Grand potential of free fermions on the edge-decorated honeycomb lattice with two types of bond at T = 1/4

The infinite edge-decorated honeycomb lattice has sites A to E in each cell (r₁,r₂). With a bare letter meaning cell 0, the bonds of type 1 are the translates of A–B, A–C and A–E(0,−1); those of type 2 are the translates of B–D(−1,0), C–D and D–E. Spinless fermions hop with the one-particle matrix h, whose elements are −1 on type 1 and −2 on type 2, at zero chemical potential. With Boltzmann's constant 1, bound W = −T ln 2 − Ω, where Ω is the grand potential per site.

Bounds are rounded outwards (lower ones down, upper ones up), and the gaps between them come from the printed numbers.

Over h's eigenvalues ε, Ω = ⟨ε⟩/2 − T⟨ln 2cosh(ε/2T)⟩. So W is the mean of g(x) = (1/4) ln cosh(2√x) over the spectrum of x = h². As a sum of T ln(1 + x/ν²) over Matsubara frequencies ν, g has derivatives of alternating sign. The absolute entries of h map the site weights (2, 2, 2, 3, 2) to (6, 8, 8, 12, 8), at most 4 times as much, so x ≤ 16.

Summing the squares in a row of hᵏ gives the diagonal of h²ᵏ.
At A, h²: 3×1² = 3; h⁴: 3² + 3×2² = 21; h⁶: 3×7² + 6×4² = 243; h⁸: 3×30² + 21² + 6×4² = 3237.
At B, C and E, h²: 2² + 1² = 5; h⁴: 5² + 2×4² + 2×1² = 59; h⁶: 26² + 7² + 2×4² + 2×2² = 765; h⁸: 59² + 2×56² + 2×11² + 8×4² = 10123.
At D, h²: 3×2² = 12; h⁴: 12² + 3×2² = 156; h⁶: 3×26² + 6×2² = 2052; h⁸: 156² + 3×30² + 6×4² = 27132.

For k = 0, 1, …, the moments mₖ = ⟨xᵏ⟩ begin 1, 6, 354/5, 918, 60738/5, 161910, 10842978/5, 29175894. The means of (16 − x)xᵏ begin 10, 126/5, 1074/5, 12702/5, 162258/5, 2109822/5.

A Gauss, Radau or Lobatto rule replaces the spectrum by a few weighted nodes with the same moments up to order K, fixing none, one or both ends of x's range as nodes. The others are the roots of a polynomial that is orthogonal under the weight which vanishes at those ends. The rule integrates a Hermite interpolant of g, whose remainder has one sign, so rules with a node at 0 give lower bounds and the others upper bounds.
K = 1: Lobatto gives (5/8) g(0) + (3/8) g(16), so W ≥ 0.685.
   Gauss gives g(6), so W ≤ 1.052.
K = 2: Radau gives (29/59) g(0) + (30/59) g(59/5), so W ≥ 0.785.
   Radau gives (250/337) g(63/25) + (87/337) g(16) ≈ 0.461 + 0.472, so W ≤ 0.933.
K = 3: Lobatto gives (394/895) g(0) + 0.3954 g(179/21) + (129/785) g(16) ≈ 0 + 0.5087 + 0.3002, so W ≥ 0.808.
   Gauss, from the roots of 145x² − 2055x + 2064, gives 0.5905 g(1.088) + 0.4095 g(13.08) ≈ 0.208 + 0.670, so W ≤ 0.878.
K = 4: Radau, from the roots of 43x² − 685x + 1504, gives (137/470) g(0) + 0.3208 g(2.630) + 0.387677 g(13.3005) ≈ 0 + 0.2047 + 0.6397, so W ≥ 0.844.
   Radau, from the roots of 197x² − 2603x + 2328, gives 0.5734 g(0.9648) + 0.36739 g(12.248) + (137/2315) g(16) ≈ 0.1850 + 0.5792 + 0.1081, so W ≤ 0.873.
K = 5: Lobatto, from the roots of 388x² − 5905x + 11219, gives 0.2603 g(0) + 0.3413 g(2.225) + 0.37734 g(12.994) + 0.02110 g(16) ≈ 0 + 0.1956 + 0.6147 + 0.0385, so W ≥ 0.848.
   Gauss, from the roots of 548x³ − 10635x² + 46169x − 27120, gives 0.5070 g(0.6946) + 0.11827 g(5.321) + 0.37475 g(13.39) ≈ 0.128 + 0.116 + 0.621, so W ≤ 0.865.
K = 6: Radau, from the roots of 565x³ − 15918x² + 126505x − 201204, gives 0.2510 g(0) + 0.34577 g(2.1076) + 0.19330 g(12.089) + 0.20995 g(13.977) ≈ 0 + 0.1913 + 0.3025 + 0.3561, so W ≥ 0.8499.
   Radau, from the roots of 7301x³ − 118998x² + 315275x − 93162, gives 0.3741 g(0.3376) + 0.2316 g(2.892) + 0.37706 g(13.070) + 0.01724 g(16) ≈ 0.0526 + 0.1569 + 0.6162 + 0.0315, so W ≤ 0.8572.

Gaps are relative to the last row's midpoint, W ≈ 0.852, and some odd K are skipped.
K | W ≥ | W ≤ | gap/W
6 | 0.8499 | 0.8572 | 0.86%
7 | 0.8503 | 0.8533 | 0.35%
8 | 0.8513 | 0.8530 | 0.20%
10 | 0.85161 | 0.85212 | 0.060%
12 | 0.85170 | 0.85183 | 0.015%
14 | 0.851727 | 0.851770 | 0.0050%
16 | 0.851735 | 0.851747 | 0.0014%
18 | 0.8517379 | 0.8517420 | 0.00048%
20 | 0.8517387 | 0.8517399 | 0.00014%
These rules and 20 exact moments took 0.2 s. The high-temperature series begins 3 − 118/5 + 1632/5 − 2753456/525 ≈ −4939, with growing terms. Over a range of T, K = 8 gives:
T | W ≥ | W ≤
1 | 0.543874 | 0.543875
1/2 | 0.729448 | 0.729510
1/4 | 0.8513 | 0.8530
1/8 | 0.9175 | 0.9256
1/16 | 0.950 | 0.967

The derivatives of ½√x tanh(√x/2T) and of √x alternate too. At K = 20, the first gives the energy −0.983503 ≤ ⟨H − μN⟩ ≤ −0.983492 per site, hence for the entropy s = (⟨H − μN⟩ − Ω)/T, 0.166089 ≤ s ≤ 0.166139. The second gives −0.9937 ≤ Ω ≤ −0.9878 at T = 0.